Grand potential of free fermions on a three-dimensional net with coordination 4 and 8 at T = 1

The infinite net has sites A, B and C in each cell (r₁,r₂,r₃). The bonds are A–A(1,0,0), A–B, A–B(0,−1,0), A–B(0,−1,−1), A–C, A–C(0,0,−1), A–C(0,−1,−1), B–C(−1,0,0) and their translates, where a bare letter means cell 0. Spinless fermions hop with the one-particle matrix h, whose elements are −1 on every bond, with site energies −1 measured from the chemical potential. With Boltzmann's constant 1, bound W = −1/2 − T ln 2 − Ω, where Ω is the grand potential per site.

Bounds are rounded outwards (lower ones down, upper ones up), and the gaps between them come from the printed numbers.

Over h's eigenvalues ε, Ω = ⟨ε⟩/2 − T⟨ln 2cosh(ε/2T)⟩. So W is the mean of g(x) = ln cosh((1/2)√x) over the spectrum of x = h². As a sum of T ln(1 + x/ν²) over Matsubara frequencies ν, g has derivatives of alternating sign. The absolute entries of h map the site weights (3, 2, 2) to (21, 13, 13), at most 7 times as much, so x ≤ 49.

Summing the squares in a row of hᵏ gives the diagonal of h²ᵏ.
At A, h²: 9×1² = 9; h⁴: 9² + 18×2² + 12×1² = 165; h⁶: 25² + 2×20² + 4×17² + 2×16² + 14×6² + 6×5² + 8×4² + 12×3² + 16×2² + 14×1² = 4061.
At B and C, h²: 5×1² = 5; h⁴: 5² + 9×2² + 14×1² = 75; h⁶: 2×17² + 16² + 13² + 12² + 5×6² + 3×5² + 4×4² + 20×3² + 17×2² + 15×1² = 1729.

For k = 0, 1, …, the moments mₖ = ⟨xᵏ⟩ begin 1, 19/3, 105, 7519/3, 72361, 2334953, 80811581, 2931208081. The means of (49 − x)xᵏ begin 128/3, 616/3, 7916/3, 151348/3, 1210736, 33601116.

A Gauss, Radau or Lobatto rule replaces the spectrum by a few weighted nodes with the same moments up to order K, fixing none, one or both ends of x's range as nodes. The others are the roots of a polynomial that is orthogonal under the weight which vanishes at those ends. The rule integrates a Hermite interpolant of g, whose remainder has one sign, so rules with a node at 0 give lower bounds and the others upper bounds.
K = 1: Lobatto gives (128/147) g(0) + (19/147) g(49), so W ≥ 0.362.
   Gauss gives g(19/3), so W ≤ 0.643.
K = 2: Radau gives (584/945) g(0) + (361/945) g(315/19), so W ≥ 0.519.
   Radau gives 0.9656 g(77/16) + (73/2121) g(49) ≈ 0.492 + 0.097, so W ≤ 0.589.
K = 3: Lobatto gives 0.5447 g(0) + 0.4420 g(1979/154) + 0.01333 g(49) ≈ 0 + 0.498 + 0.037, so W ≥ 0.535.
   Gauss, from the roots of 146x² − 4143x + 10909, gives 0.8491 g(2.937) + 0.1509 g(25.44) ≈ 0.280 + 0.277, so W ≤ 0.557.
K = 4: Radau, from the roots of 10909x² − 439023x + 2961446, gives 0.4479 g(0) + 0.48279 g(8.5709) + 0.06931 g(31.67) ≈ 0 + 0.3972 + 0.1472, so W ≥ 0.5444.
   Radau, from the roots of 13204x² − 302006x + 636819, gives 0.79068 g(2.3501) + 0.20302 g(20.522) + 0.0063014 g(49) ≈ 0.2126 + 0.3213 + 0.0177, so W ≤ 0.5516.
K = 5: Lobatto, from the roots of x² − 34.003x + 191.26, gives 0.40731 g(0) + 0.48924 g(7.113) + 0.10020 g(26.89) + 0.0032476 g(49) ≈ 0 + 0.3461 + 0.1909 + 0.0091, so W ≥ 0.5461.
   Gauss, from the roots of 994809x³ − 51339829x² + 590847069x − 844672349, gives 0.69564 g(1.6618) + 0.26631 g(14.356) + 0.038048 g(35.590) ≈ 0.1355 + 0.3259 + 0.0872, so W ≤ 0.5486.

Gaps are relative to the last row's midpoint, W ≈ 0.548, and some odd K are skipped.
K | W ≥ | W ≤ | gap/W
6 | 0.54716 | 0.54802 | 0.16%
7 | 0.54736 | 0.54768 | 0.058%
8 | 0.54748 | 0.54760 | 0.022%
10 | 0.547523 | 0.547540 | 0.0031%
12 | 0.5475292 | 0.5475315 | 0.00042%
14 | 0.54753009 | 0.54753042 | 6.0×10⁻⁵%
These rules and 14 exact moments took 0.4 s. The high-temperature series begins 19/24 − 35/64 + 7519/8640 − 1230137/645120 ≈ −0.7918, with growing terms from the second on. At K = 8, knowing only x ≤ 98 gives W ≤ 0.54764, and having no ceiling W ≤ 0.54768, which multiply the gap by 1.3 and 1.7.

Now reverse the hopping's sign on the A–B(0,−1,−1) and A–C(0,−1,−1) bonds.
At A, h²: 9×1² = 9; h⁴: 9² + 14×2² + 12×1² = 149; h⁶: 25² + 2×20² + 4×15² + 2×12² + 6×6² + 4×5² + 12×3² + 12×2² + 16×1² = 3101.
At B and C, h²: 5×1² = 5; h⁴: 5² + 7×2² + 14×1² = 67; h⁶: 2×15² + 13² + 2×12² + 3×6² + 2×5² + 16×3² + 11×2² + 20×1² = 1273.
The moments become 1, 19/3, 283/3, 5647/3, 129979/3, 1082233, …, first differing at m₂. With the same K for both models, it takes K = 4 to prove that this lowers Ω, by W ≥ 0.5548 against the old bound, W ≤ 0.5516.